Seven quantum particles joined as a network of 14 bonds: bounds from springs

Seven distinguishable particles of mass 1, except that numbers 3, 4, 5 and 6 have mass 4, move in the three-dimensional continuum at zero total momentum. They are bonded along 13, 14, 15, 16, 17, 23, 24, 25, 26, 27, 34, 36, 45, 56, and H = Σpᵢ²/2mᵢ + Σ_bonds v(r), with ħ = 1. Bound the ground-state energy E for v = ln r and v = r⁴.

Bounds are rounded outwards (lower ones down, upper ones up), and the constants in their formulas in the safe direction. Percentages come from the printed numbers.

If the kinetic energy is at least Σap², with each p conjugate to its bond, then E is at least the sum of the lowest levels e(a) of ap² + v. The naive split divides each particle's 1/2m equally among its bonds. Any springs kr²/2 on the bonds give a split that wastes nothing: if their ground state has ⟨r²⟩ = (3/2)D on a bond, then a = kD²/2 and p = Σₗ⟨rₗ·r⟩pₗ/⟨r²⟩ (optimized Hall–Post). In the tables D, a and e are rounded down in turn, and sums count each bond of a row. For k = 1 the normal modes' z = ω² solve (z − 1)²(2z − 3)(z − 5)(2z² − 15z + 19) = 0, and are 1, 1, 1.50, 1.61, 5, 5.89, so Σω = ΣD ≈ 9.157.
bonds | naive a | D | a
13, 14, 15, 16, 23, 24, 25, 26 | 1/10 + 1/32 = 21/160 | 0.65603 | 0.21518
17, 27 | 1/10 + 1/4 = 7/20 | 1.04629 | 0.54736
34, 36, 45, 56 | 1/32 + 1/32 = 1/16 | 0.45412 | 0.10311

For v = ln r, scaling gives e(a) ≥ 1.04433 + (ln a)/2. The best springs obey k ∝ 1/D, solved by iteration (0.06 s) and rounded.
bond | naive e | e at k = 1 | tuned k | D | a | e
13 (×8) | 0.0290 | 0.2761 | 0.6 | 0.8359 | 0.2096 | 0.2630
17 (×2) | 0.5194 | 0.7430 | 0.27 | 1.8574 | 0.4657 | 0.6622
34 (×4) | −0.3420 | −0.0917 | 1 | 0.4987 | 0.1243 | 0.0018
Summing over bonds gives E ≥ −0.0972 (naive), 3.3280 (k = 1) and 3.4356 (tuned k). Parabolas α + 1.77 kr²/2 that touch v lie above it, so envelope theory gives Σα + (3/2)Σω ≤ −7.6442 + 10.5161 × √1.77, and E ≤ 6.3466. A Gaussian with variances sD has ⟨H⟩ ≤ 2.6291/s + 7 ln s + 3.6188, so E ≤ 3.7640 at s = 0.376. Write it as exp(−ρ²/4s). Any function of this hyperradius ρ sees at most −0.58425∇² + 14 ln ρ − 16.217 in 18 dimensions, the operator that reproduces those terms, so E ≤ 3.7002.
Thus 3.4356 ≤ E ≤ 3.7002. Relative to ⟨T⟩ = 7, the three splits fall short by 54%, 5.3% and 3.8%, and the envelope misses by 38%. Tuning the springs closes 29% of the gap left at k = 1.

For v = r⁴, scaling gives e(a) ≥ 3.79967 a^(2/3). The best springs obey k ∝ D, solved by iteration (0.05 s) and rounded.
bond | naive e | e at k = 1 | tuned k | D | a | e
13 (×8) | 0.981 | 1.3644 | 0.72 | 0.77735 | 0.21753 | 1.3743
17 (×2) | 1.887 | 2.5425 | 1 | 1.08283 | 0.58626 | 2.6615
34 (×4) | 0.598 | 0.8354 | 0.54 | 0.57849 | 0.09035 | 0.7650
Summing over bonds gives E ≥ 14.014 (naive), 19.3418 (k = 1) and 19.3774 (tuned k). Parabolas α + 3.47 kr²/2 that touch v lie below it, so envelope theory gives Σα + (3/2)Σω ≥ −5.504 + 11.839 × √3.47, and E ≥ 16.549. A Gaussian with variances sD has ⟨H⟩ ≤ 2.9598/s + 127.77 s², so E ≤ 19.623 at s = 0.226. Functions of its hyperradius see at most −0.65774∇² + 0.35492 ρ⁴ in 18 dimensions, so E ≤ 19.558.
Thus 19.3774 ≤ E ≤ 19.558. Relative to the best upper bound, the three splits fall short by 28%, 1.1% and 0.92%, and the envelope misses by 15%. Tuning the springs closes 16% of the gap left at k = 1.